Cutting a C₂₄H₁₆ hydrocarbon with five hexagons into fragments: lower bounds in the Hubbard model

The molecule is C₂₄H₁₆, with the SMILES C=Cc1ccc2c(-c3ccccc3)cc3cccc4ccc1c2c43. Its 24 carbons, numbered in that order, have one π orbital each, and the 28 bonds are 1–2–…–13, 14–15–…–24, 3–22, 6–23, 7–14, 8–13, 15–24 and 19–24. The Hamiltonian is H = −t Σ hᵢⱼ + U Σ nᵢ↑nᵢ↓, where hᵢⱼ = Σσ (c†ᵢσ cⱼσ + h.c.) hops along a bond. Here t = 1 and U = 8, so energies are in units of t.

We bound E₀, the lowest energy of this finite lattice model with 24 π electrons, using interacting pieces of at most six atoms.

Bounds are rounded outwards (lower ones down, upper ones up). Gaps and percentages come from the printed numbers.

From above, the best determinant found, which breaks spin symmetry with |n↑ − n↓| up to 0.97, gives −6.845 and a matrix-product state of bond dimension 300 gives E₀ ≤ −8.810, with a hopping energy of −16.8. For a lower bound, put xᵢ = nᵢ − 1 and qᵢ = xᵢ²/2. Since Σxᵢ = 0, the on-site terms equal 8Σqᵢ. If H is cut into pieces, E₀ is at least the sum of their lowest eigenvalues, each taken over all electron numbers N and spins S (Anderson's bound).

Start with the bonds. Each term is shared equally among those of the 28 pieces that contain it. Like pieces share a row.

piece | how many | N, S | energy ≥
−h₁₂ + 8q₁ + 4q₂ | 1 | 2, 0 | −0.6056
−h₂₃ + 4q₂ + (8/3)q₃ | 11 | 2, 0 | −0.9368
−h₃,₂₂ + (8/3)(q₃ + q₂₂) | 8 | 2, 0 | −1.0704
−h₄₅ + 4(q₄ + q₅) | 8 | 2, 0 | −0.8285

So E₀ ≥ −0.6056 − 11×0.9368 − 8×1.0704 − 8×0.8285 = −26.1016. The pieces' ground states disagree: ⟨q₂⟩ is 0.042 in {1, 2} but 0.090 in {2, 3} (the symmetry-averaged trial state has 0.037). Moving a little of a term to the piece where it contributes the higher energy raises the sum.

The next table tunes the shares, then adds a free-electron piece that spans the whole graph (its minimum is −Σ|one-electron levels|), and then lets overlapping pieces trade terms Sᵢ·Sⱼ, xᵢxⱼ and longer hops that cancel in the sum. A piece that lies inside a larger one is dropped. A linking piece is a bond that those rings miss, with its neighbours if that makes at most six.

pieces | how many | atoms in each | equal | tuned | free piece | trades | gap/hopping energy | seconds
bonds | 28 | 2 | −26.11 | −25.76 | −22.93 | −22.93 | 84% | 9.2
stars (an atom and its neighbours) | 23 | 3–4 | −14.45 | −11.32 | −11.32 | −11.17 | 14% | 13
connected triples | 41 | 3 | −16.23 | −13.57 | −13.57 | −13.51 | 28% | 24
hexagons with linking pieces | 7 | 5–6 | −11.83 | −11.01 | −11.01 | −10.88 | 12% | 29
connected sets of four | 71 | 4 | −15.69 | −10.89 | −10.89 | −10.52 | 10% | 180
bonds with all their neighbours | 27 | 4–6 | −13.77 | −10.30 | −10.30 | −10.00 | 7.1% | 150

For the bonds with all their neighbours, the three steps remove 70%, 0% and 6% of the equal shares' gap. The connected sets of four end above the hexagons with linking pieces, although the latter have up to six atoms.

Here is a whole certificate on the hexagons with linking pieces, with the shares from the column “tuned” rounded. A piece's slack is its mean in the trial state less its bound.

piece | copies | N, S | energy ≥ | slack
−(h₁₂ + h₂₃) − 0.5h₃₄ − 0.6h₃,₂₂ + 8(q₁ + q₂) + 6.8q₃ + q₄ + 0.1q₂₂ | 1 | 5, 1/2 | −1.193 | 0.127
−0.5(h₃₄ + h₆,₂₃) − 0.4(h₃,₂₂ + h₂₂,₂₃) − (h₄₅ + h₅₆) + 1.2q₃ + 7q₄ + 8q₅ + 3.9q₆ + 3.6q₂₂ + 2.1q₂₃ | 1 | 6, 0 | −1.536 | 0.348
−0.6h₆₇ − h₇₈ − 0.4h₇,₁₄ − 0.5(h₈₉ + h₈,₁₃) + 0.9q₆ + 7.2q₇ + 8.5q₈ + 0.7(q₉ + q₁₃) − 0.1q₁₄ | 1 | 5, 1/2 or 7, 1/2 | −1.030 | 0.252
−0.4h₆₇ − 0.5h₆,₂₃ − 0.6(h₇,₁₄ + h₂₃,₂₄) − h₁₄,₁₅ − 0.7h₁₅,₂₄ + 3.2q₆ + 0.8q₇ + 8.1q₁₄ + 4.5q₁₅ + 3.4q₂₃ + 4q₂₄ | 1 | 6, 0 | −1.642 | 0.579
−0.5(h₈₉ + h₈,₁₃) − (h₉,₁₀ + h₁₀,₁₁ + h₁₁,₁₂ + h₁₂,₁₃) − 0.5q₈ + 7.3(q₉ + q₁₃) + 8(q₁₀ + q₁₁ + q₁₂) | 1 | 6, 0 | −1.807 | 0.042
−(h₁₅,₁₆ + h₁₆,₁₇ + h₁₇,₁₈ + h₁₈,₁₉) − 0.3(h₁₅,₂₄ + h₁₉,₂₄) + 3.5q₁₅ + 8(q₁₆ + q₁₇ + q₁₈) + 3.8q₁₉ + 0.4q₂₄ | 1 | 6, 0 | −1.860 | 0.321
−(h₁₉,₂₀ + h₂₀,₂₁ + h₂₁,₂₂) − 0.7h₁₉,₂₄ − 0.6h₂₂,₂₃ − 0.4h₂₃,₂₄ + 4.2q₁₉ + 8(q₂₀ + q₂₁) + 4.3q₂₂ + 2.5q₂₃ + 3.6q₂₄ | 1 | 6, 0 | −1.963 | 0.551

So E₀ ≥ −1.193 − 1.536 − 1.030 − 1.642 − 1.807 − 1.860 − 1.963 = −11.031. The slacks add up to 2.220, which is this certificate's gap up to rounding, and 26% of that lies in the piece on {6, 7, 14, 15, 23, 24}. The best entry in the table of all the cuts gives −10.00 ≤ E₀ ≤ −8.810.